Bounds on Li₄¹⁰⁺ (centred triangle, R = 0.8 bohr) carried over from other molecules

Two electrons move in the continuum around fixed nuclei: Li(2), Li(3) and Li(4) form an equilateral triangle, at a distance R from Li(1) at its centre, where R = 0.8. In atomic units Ĥ = h₁ + h₂ + 1/r₁₂, with h = −∇²/2 − 3/r_Li(1) − 3/r_Li(2) − 3/r_Li(3) − 3/r_Li(4). Energies omit the nuclear repulsion, 3·9/0.8 + 3·9/1.3856 ≈ 53.236. The point group is D3h, with Li(1) at (0, 0, 0), Li(2) at (0.80, 0, 0), Li(3) at (−0.40, 0.69, 0) and Li(4) at (−0.40, −0.69, 0). How well do certified results for other charges and sizes bound the energy E of its lowest singlet and triplet, with no new integral?

Bounds are rounded outwards (lower ones down, upper ones up), with L/κ and its weighted sum rounded down and the cost of missing charge up. Percentages come from the printed numbers.

Let another molecule have the certified lower bound L, and fit on some of these centres when enlarged κ times. Scaling gives κT − ΣZ/r + 1/r₁₂ ≥ L/κ with its charges Z, where T is the kinetic energy. Averaging over equivalent placings shares those charges out. From a library of solved molecules of comparable charge and size, a linear program picks some, with weights w that use no more repulsion than Ĥ has (Σw ≤ 1), and leave a share t = 1 − Σwκ ≥ 0 of T. If charges totalling z are missing once w is rounded down, they and tT are bounded like a hydrogenic atom, which costs z²/t for singlets and 5z²/(8t) for triplets. Then E is at least Σ wL/κ less that cost. Each row names a molecule, its charges and the centres that it is put on, and κ is the first two centres' distance here over that in the molecule (rounded up if irrational).

singlets of diatomics | L | κ | Z at Li(1) | Z at Li(2) | L/κ | w
B₂⁸⁺ (5, 5) on Li(1), Li(2) | −34.558 | 0.8/1 = 0.8 | 5 | 5/3 | −43.198 | 0.6
C₂¹⁰⁺ (6, 6) on Li(2), Li(3) | −44.857 | 1.385641/1.25 ≈ 1.10852 | 0 | 4 | −40.466 | 0.005
O₂¹⁴⁺ (8, 8) on Li(2), Li(3) | −79.077 | 1.385641/1 ≈ 1.38565 | 0 | 16/3 | −57.069 | 0.37
weighted sum |  | 0.9982331 | 3 | 449/150 | −47.2367 | 0.975

With z = 3·1/150 and t = 0.0017669, E ≥ −47.2367 − 0.2264 = −47.4631.

singlets of up to three centres | L | κ | Z at Li(1) | Z at Li(2) | L/κ | w
Be₃¹⁰⁺ (4, 4, 4) on Li(2), Li(1), Li(3) | −35.433 | 0.8/0.8 = 1 | 4 | 8/3 | −35.433 | 0.75
Li₃⁷⁺ (3, 3, 3) on Li(2), Li(3), Li(4) | −17.318 | 1.385641/1.5 ≈ 0.92377 | 0 | 3 | −18.748 | 0.082
C₃¹⁶⁺ (6, 6, 6) on Li(2), Li(3), Li(4) | −60.498 | 1.385641/1 ≈ 1.38565 | 0 | 6 | −43.661 | 0.125
weighted sum |  | 0.99895539 | 3 | 2.996 | −33.5698 | 0.957

With z = 3·0.004 and t = 0.00104461, E ≥ −33.5698 − 0.1379 = −33.7077.

singlets of up to four centres | L | κ | Z at Li(1) | Z at Li(2) | L/κ | w
He₄⁶⁺ (2, 2, 2, 2) on Li(1), Li(2), Li(3), Li(4) | −17.128 | 0.8/0.8 = 1 | 2 | 2 | −17.128 | 0.5
Be₄¹⁴⁺ (4, 4, 4, 4) on Li(1), Li(2), Li(3), Li(4) | −44.400 | 0.8/0.8 = 1 | 4 | 4 | −44.400 | 0.5
weighted sum |  | 1 | 3 | 3 | −30.7640 | 1

No charge is missing, so E ≥ −30.7640. From above, the library's best singlet trial function for this shape, that of He₄⁶⁺ (2, 2, 2, 2) on Li(1), Li(2), Li(3), Li(4), with κ = 0.64, has T ≤ 3.853, 1/r₁₂ ≤ 1.018 and Σ1/r ≥ 3.481 at Li(1) and 1.753 at Li(2)/Li(3)/Li(4), so E ≤ 3.853/0.64² + (1.018 − 3·3.481 − 9·1.753)/0.64 ≤ −29.971.

triplets of diatomics | L | κ | Z at Li(1) | Z at Li(2) | L/κ | w
Ne₂¹⁸⁺ (10, 10) on Li(2), Li(3) | −123.845 | 1.385641/0.8 ≈ 1.73206 | 0 | 20/3 | −71.502 | 0.102
BeLi⁵⁺ (4, 3) on Li(1), Li(2) | −17.246 | 0.8/1.25 = 0.64 | 4 | 1 | −26.947 | 0.251
B₂⁸⁺ (5, 5) on Li(1), Li(2) | −34.001 | 0.8/1 = 0.8 | 5 | 5/3 | −42.502 | 0.398
FO¹⁵⁺ (9, 8) on Li(2), Li(3) | −88.557 | 1.385641/1 ≈ 1.38565 | 0 | 17/3 | −63.911 | 0.247
weighted sum |  | 0.99796567 | 2.994 | 2.994 | −46.7588 | 0.998

With z = 0.006 + 3·0.006 and t = 0.00203433, E ≥ −46.7588 − 0.1770 = −46.9358.

triplets of up to three centres | L | κ | Z at Li(1) | Z at Li(2) | L/κ | w
LiHe₂⁵⁺ (2, 3, 2) on Li(2), Li(1), Li(3) | −13.458 | 0.8/1 = 0.8 | 3 | 4/3 | −16.823 | 0.093
Be₃¹⁰⁺ (4, 4, 4) on Li(2), Li(1), Li(3) | −33.378 | 0.8/0.8 = 1 | 4 | 8/3 | −33.378 | 0.679
C₃¹⁶⁺ (6, 6, 6) on Li(2), Li(3), Li(4) | −59.660 | 1.385641/1 ≈ 1.38565 | 0 | 6 | −43.056 | 0.177
weighted sum |  | 0.99866005 | 2.995 | 899/300 | −31.8492 | 0.949

With z = 0.005 + 3·1/300 and t = 0.00133995, E ≥ −31.8492 − 0.1050 = −31.9542.

triplets of up to four centres | L | κ | Z at Li(1) | Z at Li(2) | L/κ | w
He₄⁶⁺ (2, 2, 2, 2) on Li(1), Li(2), Li(3), Li(4) | −14.876 | 0.8/0.8 = 1 | 2 | 2 | −14.876 | 0.5
Be₄¹⁴⁺ (4, 4, 4, 4) on Li(1), Li(2), Li(3), Li(4) | −40.976 | 0.8/0.8 = 1 | 4 | 4 | −40.976 | 0.5
weighted sum |  | 1 | 3 | 3 | −27.9260 | 1

No charge is missing, so E ≥ −27.9260. From above, the library's best triplet trial function for this shape, that of He₄⁶⁺ (2, 2, 2, 2) on Li(1), Li(2), Li(3), Li(4), with κ = 0.64, has T ≤ 4.725, 1/r₁₂ ≤ 0.657 and Σ1/r ≥ 2.707 at Li(1) and 1.916 at Li(2)/Li(3)/Li(4), so E ≤ 4.725/0.64² + (0.657 − 3·2.707 − 9·1.916)/0.64 ≤ −27.070.

Solving this system directly shows the losses. In brackets is each bound's distance from the direct upper bound, relative to the ionization energy (the ion's ground energy, from a separate trial function, less this level's upper bound: −15.895 + 30.010 = 14.115 for ¹A₁′, −15.895 + 27.091 = 11.196 for ³E′):

spin | direct enclosure | direct, without electron repulsion | carried lower bounds | carried upper bound
singlet | [−30.0108187, −30.0107282] | −31.794 (13%) | −47.4631 (124%), −33.7077 (26%), −30.7640 (5.3%) | −29.971 (0.28%)
triplet | [−27.091976, −27.091554] | −28.148 (9.4%) | −46.9358 (177%), −31.9542 (43%), −27.9260 (7.5%) | −27.070 (0.19%)

The carried bounds alone put the triplet at least 2.0450 above the singlet.